Weighted clusters for the mixed-spin (1, 1/2) XXZ model on a partly bond-decorated square-octagon lattice, J = (1, 1), Δ = 1.5

Spins 1 (A sites) and 1/2 (B sites) sit on the infinite square-octagon lattice with an extra site on each bond of one kind. Its 2D cell has eight sites (A1 to A4, B1 to B4), and A4(0,−1) is A4 shifted by (0,−1) cells. Each cell's ten bonds form two symmetry classes:
class 1, J₁ = 1: A1–B1, A1–B2, A2–B2, A2–B3, A3–B1, A3–B4, A4–B3, A4–B4 (making octagons)
class 2, J₂ = 1: A1–A4(0,−1), A2–A3(1,0) (original bonds, making dimers)
H = Σ J (SˣᵢSˣⱼ + SʸᵢSʸⱼ + Δ SᶻᵢSᶻⱼ) counts each bond once, with Δ = 1.5 and ħ = 1. Bound the ground-state energy per site, e.

Bounds are rounded outwards (lower ones down, upper ones up), and the levels in the term-by-term sum down. Unless stated otherwise, gaps and percentages come from the printed numbers.

Let t₁, t₂ be the means of ⟨SˣSˣ + SʸSʸ⟩ over each class and z₁, z₂ those of ⟨SᶻSᶻ⟩ over each class. Then e = t₁ + 0.25 t₂ + 1.5 z₁ + 0.375 z₂. One bond splits by its total Sᶻ, with levels −0.375 ± √0.640625, 0.75 in class 1; −0.75 ± √2.5625, −1.5, −1, 1, 1.5 in class 2. Term by term, e ≥ −1.1754 − (1/4) × 2.3508 = −1.7631.

Any state bounds e from above. These repeat a unit along the given cell vectors, perhaps with commuting or disjoint gates on top, so that interval arithmetic can evaluate them on the infinite lattice.
optimized unit | repeated by | e ≤
16 unentangled spins | (1,1) (1,−1) | −1.125 + 10⁻⁶
16 spins with 20 commuting gates exp(−iθSᶻSᶻ), one a bond, in local axes | (1,1) (1,−1) | −1.2775
two 8-site clusters | (1,1) (1,−1) | −1.2524
two 8-site clusters joined by four 3-site and two 2-site gates | (1,1) (1,−1) | −1.2949

For Anderson's cluster bound, spread one cell's total couplings, 8 for t₁, 2 for t₂, 12 for z₁ and 3 for z₂, over the matching terms in a cluster, to make an operator W. Averaged over its symmetry copies, ⟨W⟩ = 8e in the ground state, so e ≥ λ/8 for its lowest eigenvalue λ. The weights can be tuned, and other terms added with weights that cancel over equivalent places, since neither changes that average. These are six of 42 clusters tried with tuned weights, each the best trade-off of bound and simplicity in its size range, except III, picked as a weaker contrast:
I, a class-1 bond with two of its three neighbours: A1, B1, A3, A4(0,−1)
II, a class-1 bond with its three neighbours and one further site: A1, B1, B2, A3, A4(0,−1), B4(0,−1)
III, a class-2 bond with its four neighbours: A1, A4(0,−1), B1, B2, B3(0,−1), B4(0,−1)
IV, B1 with its two neighbours and four further sites: B1, A1, A3, B2, B4, A2(−1,0), A4(0,−1)
V, A1 with its three neighbours and four further sites: A1, A4(0,−1), B1, B2, A2, A3, B3(0,−1), B4(0,−1)
VI, a class-2 bond with its four neighbours and four further sites: A1, A4(0,−1), B1, B2, B3(0,−1), B4(0,−1), A2, A3, A2(0,−1), A3(0,−1)

The table has certified lower bounds on e, with the number of free weights in brackets. The gap is from a row's best bound to the best trial state's energy, relative to that energy's magnitude, 1.2949.
cluster | sites | bonds by class | equal weights | tuned weights | added one- and two-site terms | added three-site terms | gap | seconds
I | 4 | 2+1 | −1.4073 | −1.3970 (2) | −1.3944 (4) | −1.3935 (6) | 7.6% | 0.2
II | 6 | 4+1 | −1.3960 | −1.3423 (6) | −1.3319 (12) | −1.3311 (26) | 2.8% | 0.5
III | 6 | 4+1 | −1.3943 | none free | none free | none free | 7.7% | 0.1
IV | 7 | 4+2 | −1.3664 | −1.3257 (2) | −1.3097 (5) | −1.3095 (9) | 1.1% | 0.4
V | 8 | 6+1 | −1.3495 | −1.3121 (4) | −1.3067 (10) | −1.3065 (24) | 0.90% | 1
VI | 10 | 8+1 | −1.3630 | −1.3051 (2) | −1.3046 (3) | not run | 0.75% | 3
On VI, tuned weights close 85% of the gap from −1.3630 and added one- and two-site terms 0.73%.

Number the sites of V from 1 to 8. Each row's terms share its weight evenly.
for | terms | equal weight | mean in a ground state of that W | tuned weight
t₁ | 1–3, 1–4 | 8/3 | −0.199 | 3.9
t₁ | 2–7, 2–8 | 8/3 | −0.293 | 1.4
t₁ | 3–6, 4–5 | 8/3 | −0.385 | 2.7
t₂ | 1–2 | 2 | −0.633 | 2
z₁ | 1–3, 1–4 | 4 | −0.360 | 10.6
z₁ | 2–7, 2–8 | 4 | −0.408 | 0.8
z₁ | 3–6, 4–5 | 4 | −0.434 | 0.6
z₂ | 1–2 | 3 | −0.794 | 3
Equal weights let t₁ be −0.385 on 3–6 but −0.199 on the equivalent 1–3. Tuning gives these two terms the weights 1.4 and 2.0, and both means become −0.275 in a mixture of the tuned W's lowest states. For total Sᶻ = 0, 1, 2, 3, 4, W's lowest levels are −10.4762, −10.4863, −10.4971, −9.2723, −8.6418, and no other sector goes below the least of them. With these rounded weights, interval Cholesky factorization proves W ≥ −10.4971, so e ≥ −1.3122. The table's −1.3121 comes from a separate certificate, with the weights tuned to seven decimals.

That optimum still tells apart operators that the lattice makes equivalent. Added terms equalize the sets (a), (b) and (c) in turn, each the best of up to four tried, using four of the six further free weights.
set | added terms | mean just before its turn | weight
(a) | (Sᶻ₁)² | 0.874 | −0.1
(a) | (Sᶻ₂)² | 0.859 | −0.8
(a) | (Sᶻ₅)², (Sᶻ₆)² | 0.924 | 0.9
(b) | SˣSˣ + SʸSʸ on 3–4 | 0.043 | −0.6
(b) | SˣSˣ + SʸSʸ on 7–8 | 0.060 | 0.6
(c) | Sᶻ₃Sᶻ₄ | 0.183 | −1.6
(c) | Sᶻ₇Sᶻ₈ | 0.198 | 1.6
The eight earlier weights are now 3.9, 1.8, 2.3, 2, 7.4, 2, 2.6, 3. With this rounding, W ≥ −10.4580, so e ≥ −1.3073, a gain of 0.0049. With unrounded weights, the three steps bring 60%, 20% and 20% of the gain. The table's −1.3067 comes from a separate certificate, with all ten free weights tuned to seven decimals.

The best lower bound is the table's entry for VI with added one- and two-site terms, whose certificate isn't printed. So −1.3046 ≤ e ≤ −1.2949, which is 0.1699 to 0.1796 below the unentangled state's −1.125. Quantum Monte Carlo on 800 sites at temperature 1/20 gives an uncertified −1.2963 ± 0.0002, 86% of the way from the lower bound to the upper.
uncertified mean | optimum of cluster VI | best trial state | difference × coefficient in e
t₁ | −0.2624 | −0.2241 | 0.0383
t₂ | −0.5510 | −0.4776 | 0.0184
z₁ | −0.4008 | −0.4222 | −0.0321
z₂ | −0.8082 | −0.8486 | −0.0152
The last column adds up to 0.0094, which differs from cluster VI's gap of 0.0097 owing to rounding.

Retuning cluster V, without added terms, at other values of Δ gives these bounds, beside its uncertified means:
Δ | e ≥ | t₁ | t₂ | z₁ | z₂
0 | −0.8566 | −0.57 | −1.15 | −0.10 | −0.20
0.5 | −0.9408 | −0.56 | −1.13 | −0.13 | −0.27
1 | −1.0619 | −0.47 | −0.97 | −0.23 | −0.49
2 | −1.6330 | −0.19 | −0.38 | −0.45 | −0.90
2.5 | −1.9787 | −0.14 | −0.29 | −0.47 | −0.94
3.5 | −2.6976 | −0.10 | −0.20 | −0.49 | −0.97
Used as a trial state at another Δ, the original ground state has energy e + (z₁ + 0.25 z₂)(Δ − 1.5), which can't be below that row's bound. Since e ≤ −1.2949, Δ = 2 gives z₁ + 0.25 z₂ ≥ (−1.6330 + 1.2949)/0.5 ≥ −0.677 and Δ = 1 gives z₁ + 0.25 z₂ ≤ (−1.0619 + 1.2949)/(−0.5) ≤ −0.466.